Two-sided bounds for a Dirac particle in a half-screened charge

In the continuum in three dimensions (ħ = c = 1, unit mass), the radial Dirac equations are G′ + κG/r = (1 + E − V)F and F′ − κF/r = (1 − E + V)G, with V = −0.15(1 + e^(−r))/r. The less singular solution is taken at r = 0. Bound the lowest level above −1 for κ = −1 (1s1/2), κ = −2 (2p3/2) and κ = 1 (2p1/2). Errors are relative to the binding energy 1 − E.

Bounds are rounded outwards (lower ones down, upper ones up). Errors come from the printed numbers.

Eliminating F shows that Q = ∫[(G′ + κG/r)²/(1 + E − V) + (1 − E + V)G²] dr vanishes on an eigenfunction. Its denominator is positive for E > −1, as V ≤ 0. Completing the square with any guess y(r) for −F/G gives Q ≥ ∫(1 + y²)(L − E)G² dr, where L = V + (1 − y² + y′ − 2κy/r)/(1 + y²). So E ≥ inf L. Since Q falls as E rises, any G with Q < 0 at a trial energy under 1 puts a level below it (Talman's minimax). Averages are taken in G². From a simple start, and with coefficients from convex optimization, each step adds the term that does best and can be rounded and proved in interval arithmetic, with near ties going to the shorter formula. A few of the others, picked by rank, are compared with it, using unrounded and uncertified optima. The tables give L at a few radii, the lower bound's error, and the time to round and prove it. Errors are measured from the middle of a validated node count's interval.

Take κ = −1 (1s1/2). As V ≥ −0.3/r, E ≥ √(1 − 0.3²) ≥ 0.9539 (255%).
1. With y = 0.154, L = V + (0.976284 + 0.308/r)/1.023716 ≥ 0.9536, tightest at r = ∞.
2. Adding r/(1 + r) removes 99% of the error. That gain would be 99.8% as large with 1/(0.5 + r) and 81% with r/√(400 + r²). With y = 0.176 − 0.1r/(1 + r), y′ + 2y/r = 0.352/r − 0.1(3 + 2r)/(1 + r)² and L ≥ 0.98654, tightest at r ≈ 7.1.
3. Adding r/(25 + r²) removes 71% of the error. That gain would be 99.6% as large with e^(−0.5r) and 39% with r/(20 + r). With y = 0.175 − 0.0939r/(1 + r) − 0.05r/(25 + r²), y′ + 2y/r = 0.35/r − 0.0939(3 + 2r)/(1 + r)² − 0.05(75 + r²)/(25 + r²)² and L ≥ 0.98688, tightest at r ≈ 6.3 and 33.
4. Adding r e^(−r) removes 47% of the error. That gain would be 80% as large with r/(1 + r²) and 20% with e^(−0.2r). With y = 0.164 − 0.0833r/(1 + r) − 0.036r/(25 + r²) + 0.009r e^(−r), y′ + 2y/r = 0.328/r − 0.0833(3 + 2r)/(1 + r)² − 0.036(75 + r²)/(25 + r²)² + 0.009(3 − r)e^(−r) and L ≥ 0.986945, tightest at r ≈ 4.7 and 16.
A node count gives 0.9870191 < E < 0.9870192.
step | L(1) | L(3.7) | L(7.7) | L(14) | L(30) | error | time
1 | 1.0493 | 0.9934 | 0.9733 | 0.9644 | 0.9587 | 257% | 20 ms
2 | 0.98701 | 0.98731 | 0.98656 | 0.98700 | 0.98767 | 3.7% | 0.1 s
3 | 0.98695 | 0.98707 | 0.98689 | 0.98691 | 0.98689 | 1.1% | 0.4 s
4 | 0.987404 | 0.986981 | 0.986966 | 0.986951 | 0.986966 | 0.57% | 0.4 s
G = r e^(−0.18r) has ⟨V⟩ = −33399/1156000 ≈ −0.0288919 and ⟨0.18²/(1.98719 − V)⟩ ≈ 0.0160756, whose sum is below −0.01281, so E ≤ 0.98719 (1.3%). G = r^0.89 e^(−0.16r) has ⟨V⟩ ≈ −0.02913084 and ⟨(0.11/r + 0.16)²/(1.987031 − V)⟩ ≈ 0.01616109, whose sum is below −0.012969, so E ≤ 0.987031 (0.091%). The Schrödinger equation gives about 0.987198, rest mass included, which these bounds exclude even without the node count.

Take κ = −2 (2p3/2). As V ≥ −0.3/r, E ≥ √(1 − (0.3/2)²) ≥ 0.98868 (302%).
1. With y = 0.136 − 0.09842r/√(1 + r²), y′ + 4y/r = 0.544/r − 0.09842(5 + 4r²)/(1 + r²)^(3/2) and L ≥ 0.997178, tightest at r ≈ 2.1 and 24.
2. Adding r/√(25 + r²) removes 75% of the error. That gain would be 92% as large with r e^(−r). With y = 0.21 − 0.1781r/√(1 + r²) + 0.00567r/√(25 + r²), y′ + 4y/r = 0.84/r − 0.1781(5 + 4r²)/(1 + r²)^(3/2) + 0.00567(125 + 4r²)/(25 + r²)^(3/2) and L ≥ 0.99718088, tightest at r ≈ 16 and ∞.
3. Adding r/(400 + r²) removes 46% of the error. That gain would be 99% as large with r/(20 + r). With y = 0.224 − 0.19286r/√(1 + r²) + 0.006427r/√(25 + r²) + 0.00032r/(400 + r²), y′ + 4y/r = 0.896/r − 0.19286(5 + 4r²)/(1 + r²)^(3/2) + 0.006427(125 + 4r²)/(25 + r²)^(3/2) + 0.00032(2000 + 3r²)/(400 + r²)² and L ≥ 0.99718131, tightest at r ≈ 35.
A node count gives 0.997181823 < E < 0.997181824.
step | L(8) | L(18) | L(31) | L(48) | L(80) | error | time
1 | 0.9972624 | 0.9971795 | 0.9971786 | 0.9971794 | 0.9971799 | 0.14% | 0.2 s
2 | 0.99719058 | 0.99718091 | 0.99718135 | 0.99718150 | 0.99718146 | 0.033% | 0.3 s
3 | 0.99718596 | 0.99718135 | 0.99718132 | 0.99718133 | 0.99718138 | 0.018% | 0.6 s
G = r² e^(−0.075r) has ⟨V⟩ ≈ −0.0056266282 and ⟨0.075²/(1.99718194 − V)⟩ ≈ 0.0028085635, whose sum is below −0.00281806, so E ≤ 0.99718194 (0.0041%).

Take κ = 1 (2p1/2).
1. With y = 0.0385 − 32/(21(1 + r)), y′ − 2y/r = −0.077/r + 32(2 + 3r)/(21r(1 + r)²) and L ≥ 0.99703, tightest at r ≈ 18 and ∞.
2. Adding r/(1 + r²) removes 91% of the error. That gain would be 93% as large with r/√(25 + r²). With y = 0.03775 − 0.192/(1 + r) − 1.3045r/(1 + r²), y′ − 2y/r = −0.0755/r + 0.192(2 + 3r)/(r(1 + r)²) + 1.3045(1 + 3r²)/(1 + r²)² and L ≥ 0.997153, tightest at r ≈ 20.
3. Adding r/√(1 + r²) removes 73% of the error. That gain would be 57% as large with r/(25 + r²). With y = −0.7 − 0.55/(1 + r) − 0.9481r/(1 + r²) + 0.737698r/√(1 + r²), y′ − 2y/r = 1.4/r + 0.55(2 + 3r)/(r(1 + r)²) + 0.9481(1 + 3r²)/(1 + r²)² − 0.737698(1 + 2r²)/(1 + r²)^(3/2) and L ≥ 0.9971615, tightest at r ≈ 18.
A node count gives 0.997164694 < E < 0.997164695.
step | L(8) | L(18) | L(31) | L(48) | L(80) | error | time
1 | 0.99824 | 0.99703 | 0.99707 | 0.99709 | 0.99709 | 4.8% | 90 ms
2 | 0.997217 | 0.997154 | 0.997154 | 0.997154 | 0.997154 | 0.41% | 0.5 s
3 | 0.9971753 | 0.9971615 | 0.9971616 | 0.9971616 | 0.9971616 | 0.11% | 0.5 s
G = r² e^(−0.076r) has ⟨V⟩ ≈ −0.0057017276 and ⟨(3/r − 0.076)²/(1.99716533 − V)⟩ ≈ 0.0028670569, whose sum is below −0.00283467, so E ≤ 0.99716533 (0.022%). G = r^1.96 e^(−0.0745r) has ⟨V⟩ ≈ −0.0057034292 and ⟨(2.96/r − 0.0745)²/(1.99716493 − V)⟩ ≈ 0.0028683546, whose sum is below −0.00283507, so E ≤ 0.99716493 (0.0083%).

Without the node counts, the best bounds above put E(−2) − E(−1) between 0.010150 and 0.010237, and E(1) − E(−2) between −0.0000205 and −0.0000163, which fixes the sign of this spin–orbit splitting.